Bottom of the lowest band, from local energies, in a body-centred tetragonal lattice with space group I4₁22

A particle in the infinite continuum has H = −∇² + V, where

V = −1.5 C₁ − 3 C₂
C₁ = cos x cos z + cos x sin z + cos y cos z − cos y sin z
C₂ = sin x sin y

The coordinates are the phases bᵢ·r of the conventional cell's reciprocal basis, so ∇² = ∂x² + ∂y² + 0.25∂z², with energies in units of ħ²b₁²/2m. Reciprocal vectors G = (h, j, l) have integer entries with h + j + l even, and |G|² = h² + j² + 0.25l². Bound the least energy E₀, which is measured from V's mean.

Bounds are rounded outwards (lower ones down, upper ones up). Percentages come from the printed numbers.

Term by term V ≥ −(1.5×4 + 3×1) = −9, and subdividing the cell proves V ≥ v = −3.76. To improve on E₀ ≥ −3.76, write H = (∇ + ∇S)†·(∇ + ∇S) + ε, with S real and periodic. Here ε = V + ∇²S − |∇S|² is the local energy of exp(−S). The first term is nonnegative and annihilates exp(−S), so min ε ≤ E₀ ≤ max ε (Barta).

Build S from C₁ and C₂. Each symmetrized wave C below has −∇²C = tC, so its coefficient in ∇Cᵢ·∇Cⱼ is that in CᵢCⱼ times (tᵢ + tⱼ − t)/2.

wave | t | size at most
C₁ | 1.25 | 4
C₂ | 2 | 1
C₃ = cos x cos y cos 2z | 3 | 1
C₄ = cos 2x + cos 2y | 4 | 2
C₅ = cos 2x sin 2z − cos 2y sin 2z | 5 | 2
C₆ = cos(2x + y) cos z − cos(2x − y) sin z + cos(x + 2y) cos z + cos(x − 2y) sin z | 5.25 | 4
C₇ = cos(2x + y) sin z − cos(2x − y) cos z − cos(x + 2y) sin z − cos(x − 2y) cos z | 5.25 | 4
C₈ = cos 2x cos 2y | 8 | 1

C₁² = 1 + 2 C₃ + (1/2) C₄ + (1/2) C₅, so |∇C₁|² = 5/4 − (1/2) C₃ − (3/8) C₄ − (5/8) C₅
C₁C₂ = −(1/4) C₆ − (1/4) C₇, so ∇C₁·∇C₂ = (1/4) C₆ + (1/4) C₇
C₂² = 1/4 − (1/4) C₄ + (1/4) C₈, so |∇C₂|² = 1/2 − (1/2) C₈

For S = s₁C₁ + s₂C₂, ε has mean −1.25 s₁² − 0.5 s₂², and its terms include C₁ times −1.5 − 1.25 s₁ and C₂ times −3 − 2 s₂.

The coefficients −1.2 and −1.5 would make ∇²S cancel V. Tuned for a term-by-term estimate, S = −0.67 C₁ gives
ε = −0.561125 − 0.6625 C₁ − 3 C₂ + 0.22445 C₃ + 0.1683375 C₄ + 0.2805625 C₅.
The waves add up to at most 6.773 in size, so E₀ ≥ −7.34, which is no better than v.

Tuned for the true minimum, S = −0.53 C₁ − 0.8 C₂ gives
ε = −0.671125 − 0.8375 C₁ − 1.4 C₂ + 0.14045 C₃ + 0.1053375 C₄ + 0.1755625 C₅ − 0.212 C₆ − 0.212 C₇ + 0.32 C₈.
At (π/2, π/2, 0), ε ≈ −1.96, and subdivision proves −2.02 ≤ ε ≤ 1.9 everywhere.

Since min ε is concave in S, it can be maximized numerically, and then proved by subdivision. The listed waves join S in order of their terms' sizes in the last ε above. The shortfall is measured from the upper end of −1.6775 ≤ E₀ ≤ −1.6774, which Ritz's method and a Schur complement give in 627 fully symmetric functions (the ground state is positive, so it has that symmetry).

waves in S | rounded coefficients of C₁, C₂ | E₀ ≥ | relative shortfall | time
C₁ and C₂ | −0.53, −0.80 | −2.020 | 20% | 0.1 s
+ C₆, C₇ | −0.52, −0.80 | −1.994 | 19% | 0.6 s
+ C₃, C₄, C₅, C₈ | −0.66, −1.0 | −1.782 | 6.2% | 0.5 s
+ 8 more from the previous row's ε | −0.71, −1.1 | −1.726 | 2.9% | 0.6 s
+ 16 more from the previous row's ε | −0.75, −1.2 | −1.697 | 1.2% | 1.2 s

Add one wave to C₁ and C₂ and optimize again. C₄ with a rounded coefficient of 0.044 gives E₀ ≥ −2.010 (removing 2.9% of the shortfall), C₅ with 0.0088 gives −1.983 (11%), C₆ with 0.0071 gives −1.999 (6.1%) and C₈ with 0.013 gives −1.959 (18%). C₃ and C₇ each remove little or nothing.

Second-order perturbation theory gives −1.5²×1/1.25 − 3²×(1/4)/2 ≈ −2.925, which is provably too low, by about 74% of |E₀|.